Two electrons in an elliptic quantum dot

Two electrons in a trap with frequencies 1 and 2.5 have the relative Hamiltonian H = p² + ¼[x² + 6.25y²] + λ/r on ℝ², in oscillator units, with λ = 2. E₁ ≤ E₂ ≤ … are its triplet levels that are odd in x and even in y.

Bounds, including ρ, are rounded outwards (lower ones down, upper ones up). Gaps come from the printed numbers.

At λ = 0, the levels (i + ½) + 2.5(j + ½), with i odd and j even, begin with 2.75 at (1, 0), 4.75 at (3, 0), 6.75 at (5, 0), 7.75 at (1, 2) and 8.75 at (7, 0). The tangent 2/r ≥ 3/2.1 − r²/2.1³ takes 0.4319 off each squared trap frequency, leaving modes 0.7537 and 2.4121. So E₁ ≥ 3.765 from 1.4286 + 1.5 × 0.7537 + 0.5 × 2.4121 and E₂ ≥ 5.272 from 1.4286 + 3.5 × 0.7537 + 0.5 × 2.4121.

Trial functions are rᵏ cos lθ exp(−0.4r²), with θ the angle from the x axis and |l| ≤ k ≤ D. H sends rᵏ to (l² − k²)rᵏ⁻² + λrᵏ⁻¹ + (1.6k + 1.6)rᵏ + (0.9225 − 1.3125 cos²θ)rᵏ⁺², and between l = 1, 3 and 5, cos²θ has diagonal 3/4, 1/2, 1/2 and couplings 1/4 and 1/4.

Levels rise with λ, and if Eₙ₊₁ ≥ ρ, a state with mean η < ρ and variance σ² proves Eₙ ≥ η − σ²/(ρ − η). So start from E₅ ≥ 8.75, and raise λ while the Ritz value of E₄ (D = 28) stays under that.
λ | Ritz values just below η | η − σ²/(ρ − η) | from here on
1.8 | 3.88, 5.72, 7.61 | 8.6650 − (3.6×10⁻¹⁰)/(8.75 − 8.6650) | E₄ ≥ 8.664

At λ = 2, take ρ = 8.664. On the lowest three Ritz vectors, each negative eigenvalue μ of H − ρ against (H − ρ)² gives one of Lehmann's lower bounds ρ + 1/μ, from E₃ down. E₁'s gap is relative to its Coulomb shift 1.25.
D | functions | E₃ | E₂ | E₁ | σ² for E₁ | gap | time
4 | 6 | [5.48, 9.28] | [3.92, 6.37] | ≤ 4.068 | 0.42 | – | 7 ms
6 | 12 | [5.92, 8.27] | [3.99, 5.94] | [1.48, 4.01] | 0.079 | 202% | 10 ms
8 | 20 | [6.56, 7.86] | [5.67, 5.84] | [3.9941, 3.9972] | 0.010 | 0.25% | 10 ms
12 | 42 | [7.627, 7.704] | [5.8177, 5.8196] | [3.996285, 3.996309] | 0.00011 | 0.0019% | 20 ms
16 | 72 | [7.6963, 7.6982] | [5.819245, 5.819267] | [3.99630316, 3.99630332] | 7.2×10⁻⁷ | 1.3×10⁻⁵% | 30 ms
24 | 156 | [7.69804012, 7.69804038] | [5.819264438, 5.819264441] | [3.996303288, 3.996303289] | 1.9×10⁻¹¹ | 8.0×10⁻⁸% | 0.097 s
For E₁ alone, ρ = 5.272 would have served too. E₁'s trial state has weights 0.8728, 0.1158, 0.0105, 0.0008 in l = 1, 3, 5, 7, and under 0.0001 in each other l.